Sturmian bounds for Li₄H₄¹⁵⁺ as a piece of the diamond lattice

Nuclei 1–8, of charges 3, 1, 1, 3, 3, 1, 1, 3, are fixed at (0,1,4), (1,2,3), (2,1,2), (2,3,0), (3,0,3), (3,2,1), (4,3,2) and (5,4,1), in units of 0.5/√3. An electron in ℝ³, at distances r₁, …, r₈ from them, has H = −½Δ − 3/r₁ − 1/r₂ − 1/r₃ − 3/r₄ − 3/r₅ − 1/r₆ − 1/r₇ − 3/r₈ in atomic units. We enclose its ground energy E.

Bounds are rounded outwards (lower ones down, upper ones up), and the ratios Mv/v up for E's lower bound and down for its upper one. Gaps and percentages of −E come from the printed bounds.

The point group C₂ makes the sites within {1,8}, {2,7}, {3,6} and {4,5} equivalent. The table gives the distances Rᵢⱼ, the potential of the other charges Zⱼ, and ⟨H⟩ (rounded up) in each nucleus's own 1s orbital. Distances, overlaps and matrices are shown rounded, but used unrounded.
site | to 1 | to 2 | to 3 | to 4 | to 5 | to 6 | to 7 | to 8 | Σ Zⱼ/Rᵢⱼ | 1s energy
1 | 0 | 0.5 | 0.816 | 1.41 | 0.957 | 1.26 | 1.41 | 1.89 | 11.6 | −15.7
2 | 0.5 | 0 | 0.5 | 0.957 | 0.816 | 0.816 | 0.957 | 1.41 | 19.2 | −12.0
3 | 0.816 | 0.5 | 0 | 0.816 | 0.5 | 0.5 | 0.816 | 1.26 | 21.0 | −12.4
4 | 1.41 | 0.957 | 0.816 | 0 | 1.26 | 0.5 | 0.816 | 0.957 | 13.1 | −17.2
Site 4 gives E ≤ −17.2, and merging all 16 units of charge gives E ≥ −128.

In the inner product of −½Δ + k²/2, k/rᵢ = Σₙ Pᵢₙ/n, where Pᵢₙ projects on the n² Sturmians of shell n about site i (hydrogen orbitals, all with exponent k). So H ≥ −k²/2 exactly when K = Σ ZᵢPᵢₙ/n is at most k (Birman–Schwinger). Past shell N, replacing 1/n by 1/(N+1) raises K and gives a lower bound on E, while replacing it by 0 gives an upper bound. As Σₙ Pᵢₙ = 1, either leaves a finite matrix.

For N = 1, K ≤ 8 + ½Σ ZᵢPᵢ₁, and that sum's nonzero eigenvalues are those of Mᵢⱼ = S(Rᵢⱼ)Zⱼ, with the overlap S(R) = (1+kR)e^(−kR). For a positive v, the top one lies between the least and greatest (Mv)ᵢ/vᵢ (Collatz–Wielandt). At k = 9.6, S(0.5) = 0.048, S(0.816) = 0.0035, S(0.957) = 0.0010 and the rest are under 0.0005. Here are M, with its columns summed over equivalent sites, and a v:
M | 1,8 | 2,7 | 3,6 | 4,5 | v | Mv/v
1 | 3.000 | 0.048 | 0.004 | 0.003 | 1 | 3.055
2 | 0.143 | 1.001 | 0.051 | 0.014 | 1 | 1.210
3 | 0.011 | 0.051 | 1.048 | 0.154 | 1 | 1.264
4 | 0.003 | 0.005 | 0.051 | 3.000 | 1 | 3.060
So K ≤ 8 + 3.060/2 ≤ 9.6, and E ≥ −46.08.
For the upper bound, K ≥ Σ ZᵢPᵢ₁. At k = 4, S(0.5) = 0.406, S(0.816) = 0.163, S(0.957) = 0.105, S(1.26) = 0.039, S(1.41) = 0.023 and S(1.89) = 0.0044. Here are M, with its columns summed over equivalent sites, and a v:
M | 1,8 | 2,7 | 3,6 | 4,5 | v | Mv/v
1 | 3.013 | 0.429 | 0.202 | 0.384 | 3 | 4.157
2 | 1.288 | 1.105 | 0.569 | 0.803 | 3 | 4.032
3 | 0.606 | 0.569 | 1.406 | 1.706 | 3 | 4.856
4 | 0.384 | 0.268 | 0.569 | 3.118 | 4 | 4.033
So K reaches 4.032 ≥ 4, and E ≤ −8.

More shells, with k tuned, give these bounds in interval arithmetic. Only functions invariant under C₂ are needed, as the ground state is positive.
N | functions | tail 16/(N+1) | lower | upper | gap/(−E) | time
1 | 4 | 8 | −45.2 | −8.3 | 185% | 20 ms
2 | 20 | 16/3 | −27.5 | −12.3 | 76% | 20 ms
3 | 56 | 4 | −22.0 | −15.8 | 31% | 20 ms
4 | 120 | 16/5 | −20.6 | −18.2 | 12% | 40 ms
6 | 364 | 16/7 | −20.08 | −19.68 | 2.0% | 0.1 s
8 | 816 | 16/9 | −20.00 | −19.86 | 0.70% | 0.8 s
10 | 1540 | 16/11 | −19.976 | −19.908 | 0.34% | 2.6 s
From N = 6 to 10 the gap falls like N^−3.5. The upper bound passes site 4's −17.2 by N = 4. An uncertified Ritz calculation in 416 Gaussians gives −19.950.

A cut only misprices the weight beyond it. Here, uncertified, are the N = 10 trial state's weights ⟨Pᵢₙ⟩ in percent, the Gaussians' ⟨1/rᵢ⟩ = −∂E/∂Zᵢ, and the same derivative of the N = 2 lower bound.
site | n=1 | 2 | 3 | 4 | 5 | 6 | n>6 | ⟨1/rᵢ⟩ | at N=2
1 | 3.7 | 9.1 | 20.2 | 27.7 | 21.2 | 10.0 | 8.1 | 1.10 | 3.21
2 | 10.9 | 27.3 | 33.4 | 19.2 | 5.4 | 1.7 | 2.1 | 1.59 | 2.44
3 | 25.8 | 39.1 | 22.4 | 8.9 | 1.9 | 0.6 | 1.3 | 2.11 | 2.52
4 | 16.1 | 23.1 | 26.5 | 19.4 | 9.2 | 3.0 | 2.7 | 1.69 | 3.71
So ⟨−½Δ⟩ ≈ −19.95 + 6×1.10 + 2×1.59 + 2×2.11 + 6×1.69 ≈ 4.2. Cutting only some sites from 8 shells to 2 drops the lower bound from −20.00 to −22.56 for {1,8} (13% of −E), −21.28 for {4,5} (6.4%), −20.30 for {2,7} (1.5%) and −20.15 for {3,6} (0.75%).

Changing the charge of {3,6}, at N = 8:
charge | E
0.25 | [−17.09, −16.91]
0.5 | [−18.01, −17.85]
0.75 | [−18.98, −18.83]
1 | [−20.00, −19.86]
1.25 | [−21.08, −20.94]
1.5 | [−22.21, −22.08]
E is concave in it, with slope −2⟨1/r₃⟩. So the chords from 1 to 0.5 and 1.5 prove 1.8 ≤ ⟨1/r₃⟩ ≤ 2.35.